Interpolating in the repulsion: masses 3/2, 1 and ∞ and charges −1, −1 and 1.05

In the 3D continuum (ħ = 1), three particles with masses 3/2, 1 and ∞ and charges −1, −1 and 1.05 have
H = p₁²/3 + p₂²/2 + 1/r₁₂ − 1.05/r₁₃ − 1.05/r₂₃.
E is the bottom of the spectrum, with particle 3 fixed.

Final and intermediate bounds are rounded outwards (lower ones down, upper ones up), with their coefficients rounded in the safe direction. Gaps come from the printed bounds.

1. Bazley's bound. Without 1/r₁₂ the ground state is exp(−1.575r₁₃ − 1.05r₂₃), at −0.826875 − 0.55125 = −1.378125, and the next level is 0.4134375 higher. That alone gives E ≥ −1.3782. The bare ground state has ⟨r₁₂⟩ = 3/3.15 + 3/2.1 − (3·1.575² + 7·1.575·1.05 + 3·1.05²)/(2·(21/8)³) = 926/525, so by Cauchy–Schwarz 1/r₁₂ is at least 1/(926/525) times its projector. That lifts this one state and leaves the next level where it is.
E ≥ −1.378125 + min(1/(926/525), 0.4134375) ≥ −0.9647. Let E(c) be the energy with c/r₁₂ as the repulsion. The same value −0.9646875 already bounds E(0.730), since 0.4134375·(926/525) ≤ 0.730, so the rest of the repulsion has gone unused.

2. A coupling at which nothing binds. Below the threshold, the deeper atom's energy, E(c) would be an eigenvalue (HVZ theorem), with an eigenfunction ψ. Following Lieb, take the inner product of its equation with r₁₃ψ. The p₁² term is positive by Hardy's inequality, particle 2's atom minus E(c) is positive, and particle 1's attraction gives minus its coupling. Adding the same for r₂₃ψ, c⟨(r₁₃ + r₂₃)/r₁₂⟩ is less than the sum of the attractive couplings, and it is at least c by the triangle inequality. At c = 1.05 + 1.05 = 2.1 no eigenvalue can lie below the threshold, so E(2.1) = −0.826875.

3. Chords. E(c) is an infimum of linear functions, so it lies above its chords. More is true: after the best dilation a state has √(−⟨H⟩) = (net attraction)/(2√(kinetic energy)), which is linear in c, so their supremum √(−E) is convex and lies below its chords.
On the chord from c = 0 to 2.1, E = E(1) gives the far end the weight 1/2.1 = 10/21:
E ≥ −(11/21)·1.378125 − (10/21)·0.826875 ≥ −1.1157,
E ≥ −((11/21)·√1.378125 + (10/21)·√0.826875)² ≥ −1.0982.
On the chord from c = 0.730 to 2.1, E = E(1) gives the far end the weight (1 − 0.730)/(2.1 − 0.730) = 27/137:
E ≥ −(110/137)·0.9646875 − (27/137)·0.826875 ≥ −0.9376,
E ≥ −((110/137)·√0.9646875 + (27/137)·√0.826875)² ≥ −0.9367.

4. A trial state. Any state's mean energy bounds E from above. Put r₁₂ = x + y, r₁₃ = x + z, r₂₃ = y + z, with volume r₁₂r₁₃r₂₃ dx dy dz. For the weight exp(−αx − βy − γz), let Π = αβγ. In units of 1/Π³, the overlap (the integral of 1) is 2(α + β + γ)(αβ + αγ + βγ) − 4Π, and the integral of 1/r₁₂ is 2α²β² + (α + β + γ)Π. By parts, ψ = e^(−F) has ⟨p²⟩ = ⟨∇²F⟩/2. Between two exponentials with exponents a, b and a′, b′ at a particle, its p² gives (a + b)(a′ + b′) − (ab′ + a′b)(1 − cos θ), with θ the angle there, and the integral of 1 − cos θ₁ is 4α²(β + γ). Take ψ = φ + χ/2, with φ = exp(−12r₁₃ − r₂₃) and χ = exp(2r₁₂ − 7r₁₃ − 8r₂₃).
φ² has (α, β, γ) = (24, 2, 26), Π = 1248 and overlap 2·52·724 − 4·1248 = 70304. 1/r₁₂ gives 2·48² + 64896 = 69504, 1/r₁₃ gives 2·624² + 64896 = 843648 and 1/r₂₃ gives 2·52² + 64896 = 70304.
Then p₁² gives 12·843648 = 10123776 and p₂² gives 70304. The kinetic energy is (1/3)·10123776 + (1/2)·70304 = 3409744 and the net attraction is −69504 + 1.05·843648 + 1.05·70304 = 890145.6.
φχ has (α, β, γ) = (17, 7, 28), Π = 3332 and overlap 2·52·791 − 4·3332 = 68936. 1/r₁₂ gives 2·119² + 173264 = 201586, 1/r₁₃ gives 2·476² + 173264 = 626416 and 1/r₂₃ gives 2·196² + 173264 = 250096. The three 1 − cos θ give 40460, 8820 and 75264.
Then p₁² gives 60·68936 + 24·40460 = 5107200 and p₂² gives 6·68936 + 2·8820 = 431256. The kinetic energy is (1/3)·5107200 + (1/2)·431256 = 1918028 and the net attraction is −201586 + 1.05·626416 + 1.05·250096 = 718751.6.
χ² has (α, β, γ) = (10, 12, 30), Π = 3600 and overlap 2·52·780 − 4·3600 = 66720. 1/r₁₂ gives 2·120² + 187200 = 216000, 1/r₁₃ gives 2·300² + 187200 = 367200 and 1/r₂₃ gives 2·360² + 187200 = 446400.
Then p₁² gives −2·216000 + 7·367200 = 2138400 and p₂² gives −2·216000 + 8·446400 = 3139200. The kinetic energy is (1/3)·2138400 + (1/2)·3139200 = 2282400 and the net attraction is −216000 + 1.05·367200 + 1.05·446400 = 638280.
Relative to φ², the other two have the weights (312/833)³ ≈ 0.05254468 and (1/4)·(26/75)³ ≈ 0.01041541. The sums are about 74621.1 for the norm, 3534300 for the kinetic energy and 934560 for the attraction.
Multiplying the exponents by λ gives ⟨H⟩ ≤ 47.364λ² − 12.524λ. At λ ≈ 0.1322, E ≤ −12.524²/(4·47.364) ≤ −0.8278.

Result: −0.9367 ≤ E ≤ −0.8278. Relative to the threshold's magnitude, 0.826875, the gaps are 66.6% (no repulsion), 16.6% (Bazley), 34.8% (chord from 0), 32.7% (its square-root form), 13.3% (chord from 0.730) and 13.2% (square-root chord from 0.730). A large basis gives −0.8298 (uncertified), 0.1069 above the lower bound and 0.002 below the upper. The last particle's binding energy is between 0.000925 and 0.1099.